Linear He₃⁵⁺ along a magnetic field of 2.4e8 T

Nuclei of charges 2, 2 and 2 are fixed on the z axis at −1, 0 and 1, at distances r₁, r₂ and r₃ from the electron. In atomic units the nonrelativistic electron has H = ½(p + A)² − 500 − 2/r₁ − 2/r₂ − 2/r₃, with A = 500(−y, x, 0), so B = 1000, and the lowest Landau level is at 0. In the 3D continuum, enclose E, the lowest level with L_z = −3.

Bounds, including those on constants and percentages, are rounded outwards (lower ones down, upper ones up), as are the least and greatest depths. Gaps and percentages come from the printed numbers.

A share 0.033 of p²/2 holds the united charge's level n = 4 at −1.125/0.033, and lowers the Landau level by 2000(1 − √0.967) ≈ 33.3, so E ≥ −67.4.

The Landau level n costs 1000n. Let Vₙ(z) be the attraction's element between levels 0 and n. A unit charge at the origin has V₀ = √500·[(15 − 18ζ² + 12ζ⁴ − 8ζ⁶)g + 30ζ − 16ζ³ + 8ζ⁵]/48, with ζ = √500·|z| and g = √π exp(ζ²) erfc ζ. That peaks at (5/16)√(500π) ≤ 12.39, where (Vₙ/V₀)² = 1/16, 9/640 and 5/1024 for n = 1, 2, 3, and falls as 1/|z| − 0.004/|z|³. On n ≥ 1, a computed matrix norm gives 1/r ≤ 0.43n√B, so the attraction uses at most 6·0.43/√1000 ≤ 0.082 of those levels' cost. Completing the square on them puts E between the lowest levels of the 1D wells V₀ (of all the nuclei) and
  W = V₀ + Y/0.918,  Y = Σ Vₙχₙ over all n ≥ 1.
Freezing z gives χₙ = Vₙ/(1000n), and Schur's test allows the smoothed χₙ = (1000n + ½p_z²)⁻¹Vₙ. The table's Y is summed from unrounded Vₙ.
z | axial attraction | V₀ | V₁ | V₂ | frozen Y | smoothed Y
0 | ∞ | 28.8 | 6.20 | 2.9 | 0.044 | 0.038
0.5 | 9.33 | 9.21 | 0.0616 | 0.0011 | 3.8e-6 | 3.9e-6
1 | ∞ | 27.8 | 6.20 | 2.9 | 0.044 | 0.038
1.0225 | 91.8 | 26.6 | 5.40 | 2.3 | 0.033 | 0.030
1.045 | 47.3 | 24.1 | 3.94 | 1.4 | 0.017 | 0.017
1.09 | 25.0 | 18.9 | 1.83 | 0.42 | 0.0034 | 0.0039
1.18 | 13.7 | 12.6 | 0.470 | 0.048 | 2.2e-4 | 2.5e-4
1.45 | 6.64 | 6.55 | 0.0424 | 9.0e-4 | 1.8e-6 | 1.9e-6
2.8 | 2.35 | 2.35 | 9.37e-4 | 1.1e-6 | 8.8e-10 | 8.8e-10

The nodes of u″ = −q²u, q² = 2(depth + ε), count the levels below ε. Take ε = −18.5 with the frozen W's greatest depth in each step, and ε = −13.5 with V₀'s least. Start from u′(0) = 0, by symmetry, and carry q and u′/u unrounded.
z | greatest | q | final u′/u | least | q | final u′/u
0 to 0.04 | 28.9 | 4.56 | −0.841 | 25.7 | 4.94 | −0.989
0.04 to 0.07 | 25.8 | 3.82 | −1.31 | 22.2 | 4.17 | −1.56
0.07 to 0.11 | 22.3 | 2.76 | −1.71 | 18.3 | 3.10 | −2.08
0.11 to 0.16 | 18.4 | 0.447i | −1.86 | 15 | 1.73 | −2.49
0.16 to 0.23 | 15.1 | 2.61i | −1.59 | 12.3 | 1.55i | −2.80
0.23 to 0.4 | 12.4 | 3.49i | 0.353 | 9.6 | 2.79i | −2.82
0.4 to 0.8 | 12.8 | 3.38i | 3.03 | 9.19 | 2.94i | −1.93
0.8 to 0.92 | 20.4 | 1.95 | 1.87 | 12.7 | 1.26i | −2.25
0.92 to 1.02 | 27.9 | 4.34 | −0.114 | 20.3 | 3.69 | −4.82
1.02 to 1.13 | 26.9 | 4.10 | −2.13 | 15.4 | 1.95 | −11.4
Beyond 1.13 the depths 15.6 and 0 add a node if u′/u < −2.41 and −5.20. With 0 and 1 nodes in z > 0, −18.5 ≤ E ≤ −13.5.

With fine steps, and χ₁ to χ_N smoothed and used in the trial f(z)(|0⟩ + Σχₙ|n⟩):
N | lower | upper | gap/binding | seconds
0 | −15.2719 | −15.2627 | 0.060% | 0.7
1 | −15.2715 | −15.2691 | 0.016% | 0.7
3 | −15.2714 | −15.2698 | 0.010% | 0.7
10 | −15.2714 | −15.2698 | 0.010% | 0.7
40 | −15.2714 | −15.2698 | 0.010% | 0.7
Relative gaps use the electron's binding energy at the best upper bound, 15.2698, or about 416 eV. The adiabatic approximation, which keeps V₀ alone, has its level between −15.2635 and −15.2627. So the fine steps account for a gap of at most 0.0053%, and that approximation misses between 0.041% and 0.057% of the binding. The binding energy is overstated 4.4 times by the shared kinetic energy.

The adiabatic state has ⟨V₀⟩ ≈ 17.3 and √⟨z²⟩ ≈ 0.479 (uncertified), and rms distance from the axis √(8/1000) ≈ 0.0894.

At spacing R the nuclei repel with 10/R:
R | E from | to | total from | to
0.25 | −29.760 | −29.756 | 10.240 | 10.244
0.5 | −21.434 | −21.431 | −1.434 | −1.431
0.75 | −17.385 | −17.382 | −4.052 | −4.048
1 | −15.272 | −15.269 | −5.272 | −5.269
1.5 | −13.495 | −13.493 | −6.829 | −6.826
2 | −12.779 | −12.777 | −7.779 | −7.777
4 | −11.759 | −11.757 | −9.259 | −9.257
These points don't bracket a minimum. A lone He⁺ with L_z = −3 has its lowest level between −10.756 and −10.754, below every total here.